Quantum Max Cut on a ring of 10 with one edge capped

On 11 qubits, hᵢⱼ = (1 − SWAPᵢⱼ)/2 projects on a singlet. Bound the top eigenvalue λ of Σ hᵢⱼ over the 12 edges 1–2, 1–10, 1–11, 2–3, 2–11, 3–4, 4–5, 5–6, 6–7, 7–8, 8–9, 9–10.

Bounds are rounded outwards (lower ones down, upper ones up). Percentages come from the printed bounds, and the share of λ that the matching achieves is rounded down.

Any state's score bounds λ from below. A maximum cut, {1,3,5,7,9,11} | {2,4,6,8,10}, misses 1–11, and scores 11/2 as a product state. Singlets on the matching 1–11, 2–3, 4–5, 6–7, 8–9 leave 1/4 on the other edges, and score 5 + 7/4 = 6.75.

From above, a star of d edges has Σh ≤ (d+1)/2, so the positive parts of 2⟨h⟩ − 1 form a fractional matching. Its dual, yᵢ + yⱼ ≥ 1 with y = 1/2 on every vertex, gives λ ≤ (12 + 5.5)/2 = 8.75.

Squares of Hermitian operators are nonnegative, and expand by h² = h and {hᵢⱼ, hᵢₖ} = (hᵢⱼ + hᵢₖ − hⱼₖ)/2. Images are under (1 2)(3 10)(4 9)(5 8)(6 7).
  (4 − 2h₃,₄ − 3h₄,₅)² = 16 − 9h₃,₄ − 12h₄,₅ − 3h₃,₅, weight 5, 2 images
  (7 − 5h₄,₅ − 4h₅,₆)² = 49 − 35h₄,₅ − 30h₅,₆ − 10h₄,₆, weight 5, 2 images
  (4 − 2h₅,₆ − 3h₆,₇)² = 16 − 9h₅,₆ − 12h₆,₇ − 3h₅,₇, weight 10, 2 images
  (9 − 7h₁,₁₀ − 5h₉,₁₀)² = 81 − 59.5h₁,₁₀ − 47.5h₉,₁₀ − 17.5h₁,₉, weight 4, 2 images
  (3 − 2(h₁,₂ + h₁,₁₁ + h₂,₁₁))² = 9 − 6(h₁,₂ + h₁,₁₁ + h₂,₁₁), weight 40
The weighted sum is ≥ 0, with constant 2×5×16 + 2×5×49 + 2×10×16 + 2×4×81 + 40×9 = 1978. Dropping non-edges, each coefficient of −h should reach 240:
  1–2: 40×6 = 240
  1–10, 2–3: 4×59.5 = 238, short by 2 each
  1–11, 2–11: 40×6 = 240
  3–4, 9–10: 5×9 + 4×47.5 = 235, short by 5 each
  4–5, 8–9: 5×12 + 5×35 = 235, short by 5 each
  5–6, 7–8: 5×30 + 10×9 = 240
  6–7: 2×10×12 = 240
Since h ≤ 1, λ ≤ (1978 + 24)/240 < 8.3417.

Diagonalization certifies 7.6962 ≤ λ ≤ 7.6963. Measured from the lower end, the stars are 14% off and these squares 8.4%. At level k of a hierarchy, a semidefinite program finds the best sum of squares of degree-k polynomials in Paulis or swaps:
  Pauli level 1 (30 moments): λ ≤ 10.8351, 41% off
  swap level 1 (540 moments, 0.1 s): λ ≤ 7.9207, 2.9% off
  Pauli level 2 (540 moments, 0.3 s): λ ≤ 7.7824, 1.1% off
  swap level 1 plus products of two edges (1199 moments, 1 s): λ ≤ 7.7090, 0.17% off

Uncertified ⟨h⟩ at swap level 1 (in brackets, the top eigenstate), for one edge of each symmetry class: 0.32 (0.42) on 1–2, 0.77 (0.77) on 1–10, 0.58 (0.48) on 1–11, 0.65 (0.61) on 3–4, 0.76 (0.78) on 4–5, 0.66 (0.61) on 5–6, 0.76 (0.78) on 6–7. The relaxation puts 17.645 on the 55 pairs within {1…11}, where a total spin ≥ 1/2 allows (11 − 1)(11 + 3)/8 = 17.5. That constraint alone gives 7.9141, closing 3% of the gap.

Total spin 11/2 scores 0. For each lower total spin S, the top eigenvalue, and its bound from swap level 1 with ⟨hS²⟩ = S(S+1)⟨h⟩ imposed:
  S = 9/2, irrep [10,1], dimension 11 − 1 = 10: 2.251; bound 2.300
  S = 7/2, irrep [9,2], dimension 55 − 11 = 44: 4.185; bound 4.466
  S = 5/2, irrep [8,3], dimension 165 − 55 = 110: 5.865; bound 6.239
  S = 3/2, irrep [7,4], dimension 330 − 165 = 165: 7.097; bound 7.410
  S = 1/2, irrep [6,5], dimension 462 − 330 = 132: 7.696; bound 7.907
Only S = 1/2 has a bound reaching λ.

By the printed squares alone, the matching achieves 6.75/8.3417 ≥ 80.9% of λ. With an integral matching the star formula would read (12 + 5)/2 = 8.5, and the squares prove that too.